Cutting planes from counting electrons and coupling spins: 9 electrons in 8 orbitals of CrCl at 4.50 Å

CrCl, with its nuclei 4.50 Å apart along z. We keep 9 electrons in 8 localized ROHF/def2-SVP orbitals of the quartet, and freeze the other 32. Filled in the mean field: 1 = s(Cl), 2 = d(Cr), 3 = pz(Cl). Half filled: 4 = d′(Cr), 5 = dyz(Cr), 6 = dxy(Cr). Empty: 7 = s(Cr), 8 = dxz(Cr).

H = Σ h_pq E_pq + ½ Σ (pq|rs)(E_pq E_rs − δ_qr E_ps), where E_pq = a_p†a_q + b_p†b_q, and a and b annihilate up and down electrons. Our bounds are for this finite model, defined by these rounded integrals, with h_pq = h_qp, (pq|rs) = (qp|rs) = (rs|pq) and all others zero. Repulsion integrals under 2 were replaced by their mean field. All energies are in millihartree.
h11 = −2845, h22 = −3633, h33 = −2215, h44 = −3670, h55 = −3682, h66 = −3676, h77 = −2180, h88 = −3661, h12 = −1, h13 = 61, h17 = 34, h23 = 2, h24 = 1, h27 = −45, h34 = 9, h37 = −42, h47 = −71
(11|11) = 564, (11|22) = 118, (11|33) = 483, (11|44) = 117, (11|55) = 118, (11|66) = 117, (11|77) = 147, (11|88) = 118, (22|22) = 721, (22|33) = 132, (22|44) = 667, (22|55) = 678, (22|66) = 679, (22|77) = 316, (22|88) = 699, (33|33) = 456, (33|44) = 131, (33|55) = 133, (33|66) = 131, (33|77) = 154, (33|88) = 133, (44|44) = 746, (44|55) = 707, (44|66) = 706, (44|77) = 316, (44|88) = 674, (55|55) = 749, (55|66) = 691, (55|77) = 317, (55|88) = 687, (66|66) = 747, (66|77) = 316, (66|88) = 686, (77|77) = 243, (77|88) = 316, (88|88) = 738
(13|13) = 103, (17|17) = 9, (24|24) = 30, (25|25) = 28, (26|26) = 28, (27|27) = 9, (28|28) = 15, (37|37) = 33, (45|45) = 20, (46|46) = 21, (47|47) = 8, (48|48) = 31, (56|56) = 28, (57|57) = 8, (58|58) = 28, (67|67) = 8, (68|68) = 28, (78|78) = 9
(11|13) = 4, (11|17) = −9, (11|34) = −2, (11|37) = 101, (22|13) = −14, (22|17) = −2, (22|27) = 11, (22|34) = −2, (22|37) = −45, (22|47) = 20, (33|13) = 3, (33|17) = −6, (33|27) = 2, (33|34) = −2, (33|37) = 89, (44|13) = −13, (44|17) = −2, (44|27) = 10, (44|37) = −45, (44|47) = 16, (55|13) = −14, (55|17) = −2, (55|24) = 13, (55|27) = 14, (55|37) = −45, (55|47) = 18, (66|13) = −13, (66|17) = −2, (66|24) = −14, (66|27) = 7, (66|37) = −45, (66|47) = 17, (77|13) = −12, (77|17) = −3, (77|27) = 2, (77|37) = −22, (77|47) = 4, (88|13) = −14, (88|17) = −2, (88|27) = 11, (88|34) = −2, (88|37) = −45, (88|47) = 21
(13|17) = 29, (13|37) = 4, (23|27) = −2, (24|27) = 5, (25|45) = −8, (25|57) = 3, (25|68) = 13, (26|46) = 8, (26|58) = −13, (26|67) = −2, (34|47) = −2, (35|57) = −2, (36|67) = −2, (38|78) = −2, (45|68) = −8, (46|58) = −8, (48|56) = 14, (48|78) = 4, (56|78) = 4, (57|68) = 3, (58|67) = 2

How far can a lower bound on the energy E of the lowest quartet be raised by linear inequalities that can be derived by hand, with no new matrix conditions? The variational 2-RDM (two-electron reduced density matrix) lower bound, or bootstrap, is a semidefinite program. Its unknowns are the one- and two-body moments (expectation values), and it minimizes ⟨H⟩ under conditions that the true state meets. The moments that it finds, the minimizer, need not be those of any state. They can be taken real, and averaged over spin rotations and the changes of orbitals' signs that leave H unchanged. For an open shell, averaging over rotations makes the program smaller but the bound weaker. We start with the sum rules ⟨N⟩ = 9, ⟨E_pq N⟩ = 9⟨E_pq⟩ and ⟨S²⟩ = 15/4, and with ⟨O†O⟩ ≥ 0 for every O that removes two electrons (the P condition), adds two (Q) or moves one (G). At each step we try several further conditions, and keep the cheapest that gains at least three quarters as much as the best.

For orbital 1, say, n1 = E11, m1 = 2 − n1, q1 = n1 − 1, S1 is its spin, and z1 and s1 project on zero and single occupation. A configuration lists the number of electrons in each orbital. The upper bound comes from a truncated configuration-interaction (CI) trial state, here CI in the configuration 21111111, at −16531.611. We build several such states with the help of full CI, which is affordable here, and pick one with a small error. Full CI also guides the search, by showing how much is left to gain. Numbers are computed in floating point unless they are called proved. Proved bounds are rounded outwards. Unproved energies and gains can be off by 1 in their last digit, as we round them so that they add up. Working uses the printed numbers, an expectation value given without working uses the unrounded moments, and a 0 may be a small number rounded.

Step 1. P, Q and G give −16579.297, which leaves a gap of 47.686. We show a few of the moments, rounded, in units of 10⁻³. We mostly pick ones that differ a lot from the trial state's, or that a test below depends on.
moment | meaning | trial state | minimizer
s3 | pz(Cl) singly occupied | 1000 | 703
q3q7 | excess electrons in pz(Cl) times excess electrons in s(Cr) | 0 | −252
S3·S7 | spin correlation of pz(Cl) and s(Cr) | 250 | −7
S3·S8 | spin correlation of pz(Cl) and dxz(Cr) | −350 | −472
S6·S7 | spin correlation of dxy(Cr) and s(Cr) | −354 | −35
S7·S8 | spin correlation of s(Cr) and dxz(Cr) | −345 | 87
E73 | an electron from pz(Cl) to s(Cr) | 0 | −170
Against the trial state, the minimizer changes the terms of H that move no electrons by −4.35. Among the others, it saves most on moving an electron from pz(Cl) to s(Cr) (−21.65).

To find the numbered tests, we scan thousands of simple inequalities at the minimizer, and pick a few that it breaks, favouring short ones with a large estimated gain. For contrast, we sometimes add one that it meets.

(1) Let T = S3 + S4 + S7, the spin of pz(Cl), d′(Cr) and s(Cr), and X = s3 + s4 + s7 − 2. If all are singly occupied, X = 1 and a spin is left over, so T² ≥ ¾. Otherwise X ≤ 0. So T² ≥ ¾X.
⟨T² − ¾X⟩ = ⟨3/2 + 2 S3·S4 + 2 S3·S7 + 2 S4·S7⟩ = 1500 + 2(−350) + 2(−7) + 2(−322) = 142, so it holds. The trial state gives 594.

(2) While pz(Cl) holds one electron, the other orbitals have spin 1 or 2, to make 3/2 in all. Then S3·S = ½(S² + S3² − (S − S3)²) is 5/4 or −¾. So S3·S ≥ −¾ s3.
⟨S3·S⟩ = ⟨¾ s3 + S1·S3 + S2·S3 + S3·S4 + S3·S5 + S3·S6 + S3·S7 + S3·S8⟩ = ¾(703) + 0 + (−382) + (−350) + (−270) + (−368) + (−7) + (−472) ≈ −1322
⟨¾ s3 + S3·S⟩ = ¾(703) + (−1322) ≈ −795, which is impossible. The trial state gives 0.

(3) The spin of pz(Cl) can't pair fully with d(Cr), d′(Cr), dxy(Cr) and dxz(Cr) at once. They have spin j ≤ 2, and its product with a spin ½ is at least −(j + 1)/2. So S3·(S2 + S4 + S6 + S8) ≥ −(3/2) s3.
⟨(3/2) s3 + S2·S3 + S3·S4 + S3·S6 + S3·S8⟩ = (3/2)(703) + (−382) + (−350) + (−368) + (−472) = −517.5, which is impossible. The trial state gives 100. Mixing in 517.5/617.5 ≈ 84% of the trial state would repair it, so alone it can close at most that much of the gap.

(4) X = q3 + q7, the electrons in pz(Cl) and s(Cr) less 2, takes integer values, so X² ≥ X.
⟨X⟩ = ⟨q3 + q7⟩ = 263 + 90 = 353
⟨X²⟩ = ⟨2 − s3 − s7 + 2 q3q7⟩ = 2000 − 703 − 636 + 2(−252) = 157
⟨½X(X − 1)⟩ = ½(157) − ½(353) = −98, which is impossible. The trial state gives 0.

A condition's cost is its number of Lagrange multipliers: one for an equation or inequality, and r(r + 1)/2 for each spin block with r rows, which makes 6304 for P, Q and G. Its gain is the rise in the bound when we add it and solve again.
condition | cost | gain
(2) alone | 1 | 10.285
(3) alone | 1 | 2.260
(4) alone | 1 | 11.228
(2) for every choice of orbitals | 8 | 10.628
(4) for every choice of orbitals | 28 | 11.235
(1) for every choice of orbitals | 56 | 0.000
We keep (4) alone, and the gap falls to 36.458.

Step 2.
moment | meaning | trial state | minimizer
s3 | pz(Cl) singly occupied | 1000 | 711
s7 | s(Cr) singly occupied | 1000 | 405
q3q7 | excess electrons in pz(Cl) times excess electrons in s(Cr) | 0 | −359
S7·S8 | spin correlation of s(Cr) and dxz(Cr) | −345 | −28
E73 | an electron from pz(Cl) to s(Cr) | 0 | −111

(5) Let T = S3 + S7, the spin of pz(Cl) and s(Cr), and R = S − T. They must couple to spin 3/2, so T·S = ½(S² + T² − R²) is 0 if T² = 0, and otherwise has these ranges: T² = ¾, −¾ to 5/4; T² = 2, −3/2 to 5/2. So 3 + 6 T² + 10 T·S ≥ 0.
⟨T²⟩ = ⟨¾ s3 + ¾ s7 + 2 S3·S7⟩ = ¾(711) + ¾(405) + 2(74) = 985
⟨T·R⟩ = ⟨S1·S3 + S2·S3 + S3·S4 + S3·S5 + S3·S6 + S3·S8 + S1·S7 + S2·S7 + S4·S7 + S5·S7 + S6·S7 + S7·S8⟩ = 0 + (−373) + (−380) + (−323) + (−398) + (−472) + 0 + (−155) + (−203) + (−217) + (−86) + (−28) = −2635
With T·S = T² + T·R, ⟨3 + 6 T² + 10 T·S⟩ = ⟨3 + 16 T² + 10 T·R⟩ = 3000 + 16(985) + 10(−2635) = −7590, which is impossible. The trial state gives 1.2.

(6) The spin of pz(Cl) can't pair fully with d(Cr), dyz(Cr), dxy(Cr) and dxz(Cr) at once. They have spin j ≤ 2. So S3·(S2 + S5 + S6 + S8) ≥ −(3/2) s3.
⟨(3/2) s3 + S2·S3 + S3·S5 + S3·S6 + S3·S8⟩ = (3/2)(711) + (−373) + (−323) + (−398) + (−472) = −499.5, which is impossible. The trial state gives 100. So alone it can close at most 499.5/599.5 ≈ 83% of the gap.

(7) An odd number of electrons in s(Cr) leaves a net spin. With Y = 2 q3 + q7 and T = 2 S1 + S7, Y + 2Tz is odd, so its square is at least 1, and averaging over rotations gives 3Y² + 4T² ≥ 3.
⟨Y²⟩ = ⟨5 − 4 s3 − s7 + 4 q3q7⟩ = 5000 − 4(711) − 405 + 4(−359) = 315
⟨T²⟩ = ⟨3 s1 + ¾ s7 + 4 S1·S7⟩ = 3(0) + ¾(405) + 4(0) ≈ 304
⟨3Y² + 4T² − 3⟩ = 3(315) + 4(304) − 3000 = −839, which is impossible. The trial state gives 0.

condition | cost | gain
(5) alone | 1 | 7.970
(6) alone | 1 | 3.909
(7) alone | 1 | 1.164
(2) alone | 1 | 11.094
(2) for every choice of orbitals | 8 | 13.738
(5) for every choice of orbitals | 28 | 12.795
(7) for every choice of orbitals | 336 | 1.338
The last addition has raised the gain of (2) for every choice of orbitals from 10.628 to 13.738. We keep (2) alone, and the gap falls to 25.364.

Step 3.
moment | meaning | trial state | minimizer
s7 | s(Cr) singly occupied | 1000 | 496
q2q7 | excess electrons in d(Cr) times excess electrons in s(Cr) | 0 | −208
q4q5 | excess electrons in d′(Cr) times excess electrons in dyz(Cr) | 0 | −38
E73 | an electron from pz(Cl) to s(Cr) | 0 | −58
E72² | a pair from d(Cr) to s(Cr) | 0 | −144

(8) An orbital that is empty or doubly occupied acts as a spin ½ (Anderson's pseudospin), which adding a pair flips. W = ¼[(n2 − 1)(n7 − 1) + (E27² + E72²)] is a product of the pseudospins of d(Cr) and s(Cr). It is ¼ or −¾ if neither is singly occupied, and otherwise 0. So W ≥ −¾(1 − s2).
⟨¾(1 − s2) + W⟩ = ⟨¾ − ¾ s2 + ¼ q2q7 + ½ E72²⟩ = 750 − ¾(903) + ¼(−208) + ½(−144) ≈ −51, which is impossible. The trial state gives 0.

(9) An odd number of electrons in s(Cl) and s(Cr) leaves a net spin. With Y = m1 − 2 q2 − q7 and T = S1 − S7, Y + 2Tz is odd, so 3Y² + 4T² ≥ 3.
⟨Y²⟩ = ⟨5 + m1 + 2 z1 − 4 s2 − s7 − 4 m1q2 − 2 m1q7 + 4 q2q7⟩ = 5000 + 0 + 2(0) − 4(903) − 496 − 4(0) − 2(0) + 4(−208) = 60
⟨T²⟩ = ⟨¾ s1 + ¾ s7 − 2 S1·S7⟩ = ¾(0) + ¾(496) − 2(0) = 372
⟨3Y² + 4T² − 3⟩ = 3(60) + 4(372) − 3000 = −1332, which is impossible. The trial state gives 0.

(10) X = −q4 − q5 − q6, or 3 less the electrons in d′(Cr), dyz(Cr) and dxy(Cr), takes integer values, so X² ≥ X.
⟨X⟩ = ⟨−q4 − q5 − q6⟩ = −(−29) − (−37) − (−38) = 104
⟨X²⟩ = ⟨3 − s4 − s5 − s6 + 2 q4q5 + 2 q4q6 + 2 q5q6⟩ = 3000 − 930 − 957 − 958 + 2(−38) + 2(−30) + 2(5) = 29
⟨½X(X − 1)⟩ = ½(29) − ½(104) = −37.5, which is impossible. The trial state gives 0.

condition | cost | gain
(8) alone | 1 | 0.161
(9) alone | 1 | 0.274
(10) alone | 1 | 0.520
(5) alone | 1 | 2.181
(5) for every choice of orbitals | 28 | 2.181
(8) for every choice of orbitals | 56 | 0.227
(10) for every choice of orbitals | 56 | 0.760
(9) for every choice of orbitals | 168 | 1.168
We keep (5) alone, and the gap falls to 23.183.

Step 4.
moment | meaning | trial state | minimizer
q3 | excess electrons in pz(Cl) | 0 | 113
s7 | s(Cr) singly occupied | 1000 | 600
S3·S7 | spin correlation of pz(Cl) and s(Cr) | 250 | 160
S7·S8 | spin correlation of s(Cr) and dxz(Cr) | −345 | −91
E73 | an electron from pz(Cl) to s(Cr) | 0 | −49
Against the trial state, the minimizer changes the terms of H that move no electrons by +16.66. Among the others, it saves most on moving an electron from pz(Cl) to s(Cr) (−10.71), then an electron from d′(Cr) to s(Cr) (−7.64), then an electron from d(Cr) to s(Cr) (−4.82).

(11) While s(Cr) holds one electron, the other orbitals have spin 1 or 2, to make 3/2 in all. Then S7·S = ½(S² + S7² − (S − S7)²) is 5/4 or −¾. So S7·S ≥ −¾ s7.
⟨S7·S⟩ = ⟨¾ s7 + S1·S7 + S2·S7 + S3·S7 + S4·S7 + S5·S7 + S6·S7 + S7·S8⟩ = ¾(600) + 0 + (−234) + 160 + (−239) + (−386) + (−157) + (−91) = −497
⟨¾ s7 + S7·S⟩ = ¾(600) + (−497) = −47, which is impossible. The trial state gives 0.2.

(12) The spin of pz(Cl) can couple to s(Cr) only while that holds one electron, and S3·S7 is −¾ in a singlet and ¼ in a triplet. So S3·S7 ≤ ¼ s7.
⟨¼ s7 − S3·S7⟩ = ¼(600) − 160 = −10, which is impossible. The trial state gives 0.

(13) X = q3 − q4 − q6 takes integer values, so X² ≥ X.
⟨X⟩ = ⟨q3 − q4 − q6⟩ = 113 − (−22) − (−43) = 178
⟨X²⟩ = ⟨3 − s3 − s4 − s6 − 2 q3q4 − 2 q3q6 + 2 q4q6⟩ = 3000 − 886 − 928 − 942 − 2(30) − 2(13) + 2(−45) = 68
⟨½X(X − 1)⟩ = ½(68) − ½(178) = −55, which is impossible. The trial state gives 0.

A triangle inequality says that the probabilities of an occupation pattern on three spin orbitals and of its opposite have a nonnegative sum.
condition | cost | gain
(11) alone | 1 | 0.463
(12) alone | 1 | 0.113
(13) alone | 1 | 0.183
(11), (12) and (13) | 3 | 0.628
(11) for every choice of orbitals | 8 | 0.463
(12) for every choice of orbitals | 56 | 0.151
(10) for every choice of orbitals | 56 | 0.340
(13) for every choice of orbitals | 168 | 0.449
(9) for every choice of orbitals | 168 | 0.818
all triangle inequalities | 1120 | 0.811
We keep (11), (12) and (13), and the gap falls to 22.555.

One more scan finds no promising inequality that differs much from the earlier tests, so we stop.

Erdahl's T1 condition is ⟨O†O + OO†⟩ ≥ 0 for any sum O of products of three annihilators. The three-body terms cancel. T2 is like T1, but for products of a creator followed by two annihilators. T2′ extends T2 by letting each of its two squares add its own single annihilators, on any of the same orbitals, to O.
These four additions cost 6, and close 53% of the gap. Leaving out each addition in turn would lose 14.291, 5.813, 0.000 and 0.628. So (5) could now be dropped. For comparison, P, Q and G would leave 43.960 with all of T1 at a cost of 15792, or 21.519 with all of T2′ at a cost of 164856. On top of all of T2′, our inequalities would still gain 15.619, so it doesn't imply them all.

For the member of the multiplet with Sz = S, which S₊ annihilates, instead of the average over rotations, P, Q and G alone would cost 18200 and leave an energy gap of 25.260.

For the conditions that we kept, the Lagrange multipliers write H as a constant plus terms with nonnegative expectation values (a sum-of-squares certificate, too long to print). Rounding them and the trial state, checking in exact arithmetic and rounding the result outwards proves −16554.166 ≤ E ≤ −16531.610.
Evaluating the certificate in the trial state shows where the remaining gap is, rounded so as to add up: 1.615 in P, 1.245 in Q, 19.693 in G and 0.002 in (11), (12) and (13). The other conditions have under 0.001 each. Full CI gives −16533.731, so 2.120 of the gap is the trial state's own error.